Proving the ground-state spin of a square antiprism as a site energy varies

The eight sites have one orbital each, and the 16 bonds are 1–2–…–8, 1–3, 1–7, 1–8, 2–4, 2–8, 3–5, 4–6, 5–7 and 6–8. The Hamiltonian is H = −t Σ hᵢⱼ + U Σ nᵢ↑nᵢ↓, where hᵢⱼ = Σσ (c†ᵢσ cⱼσ + h.c.) hops along a bond. Here t = 1 and U = 6, so energies are in units of t.

Let H(λ) be this Hamiltonian with the energy of sites 1, 2, 3 and 4 raised by λ. E(S) is the finite model's lowest energy with six electrons and total spin S. Which spin is lowest at each point of 4 ≤ λ ≤ 6?

Lower bounds are rounded down, intervals where the spin is proved are rounded inwards, and those that contain a crossing outwards. Percentages come from the printed intervals.

Values on a grid prove nothing in between, but each E is a minimum of functions linear in λ, and so is concave. It therefore lies above the chord through any two lower bounds, between their points, and below the straight line ⟨H(λ)⟩ of any one trial state, whose slope is that state's occupation of the shifted sites. The lower bounds below come from verified Cholesky factorizations (the numbers of multiplets are 1176 for S = 0 and 1512 for S = 1; 5.3 s in all), and the lines from the lowest state at each point, rounded upwards.

λ | E(0) ≥ | line above E(0) | E(1) ≥ | line above E(1) | other spins ≥
4 | 0.5256 | −7.6771 + 2.0507λ | 0.8095 | −6.486 + 1.8239λ | 1.8792
5 | 2.4515 | −6.5124 + 1.7928λ | 2.5191 | −5.4535 + 1.5946λ | 3.5774
5.35 | 3.0613 | −5.9843 + 1.6908λ | 3.0629 | −5.0323 + 1.5132λ | 4.1298
5.5 | 3.3115 | −5.7373 + 1.6453λ | 3.2873 | −4.8422 + 1.4781λ | 4.3601
6 | 4.0947 | −4.819 + 1.4857λ | 3.9970 | −4.1651 + 1.3604λ | 5.1006

The lines above E(0) from λ = 4 and 5 meet at λ ≈ 4.51609, at a height of 1.5840. The nearest rival chord, under E(1), is at 1.6918 there and clears both ends too, so S = 0 on that whole interval. Between λ = 5.35 and 5.5, the chord under E(1) minus the line −5.9843 + 1.6908λ above E(0) goes from 0.00142 to −0.0278, which gives S = 0 from 5.35 up to 5.3572. Between λ = 5.5 and 5.35, the chord under E(0) minus the line −4.8422 + 1.4781λ above E(1) goes from 0.02415 to −0.004335, which gives S = 1 from 5.5 down to 5.373. The points were chosen one at a time, each near the middle of a long stretch that was still open. Using every interval's chords and the lines from its two ends, they decide this much:

point added | proved | share of the range left open
4 and 6 | S = 0 on (4, 4.62); S = 1 on (5.78, 6) | 58%
5 | S = 0 on (4, 5.21); S = 1 on (5.66, 6) | 23%
5.5 | S = 0 on (4, 5.27); S = 1 on (5.41, 6) | 7.0%
5.35 | S = 0 on (4, 5.3572); S = 1 on (5.3631, 6) | 0.30%

The singlet and the triplet cross somewhere in 5.3572 ≤ λ ≤ 5.3631. At λ = 5.35 their lines' slopes are 1.6908 and 1.5132, so raising λ favours the triplet.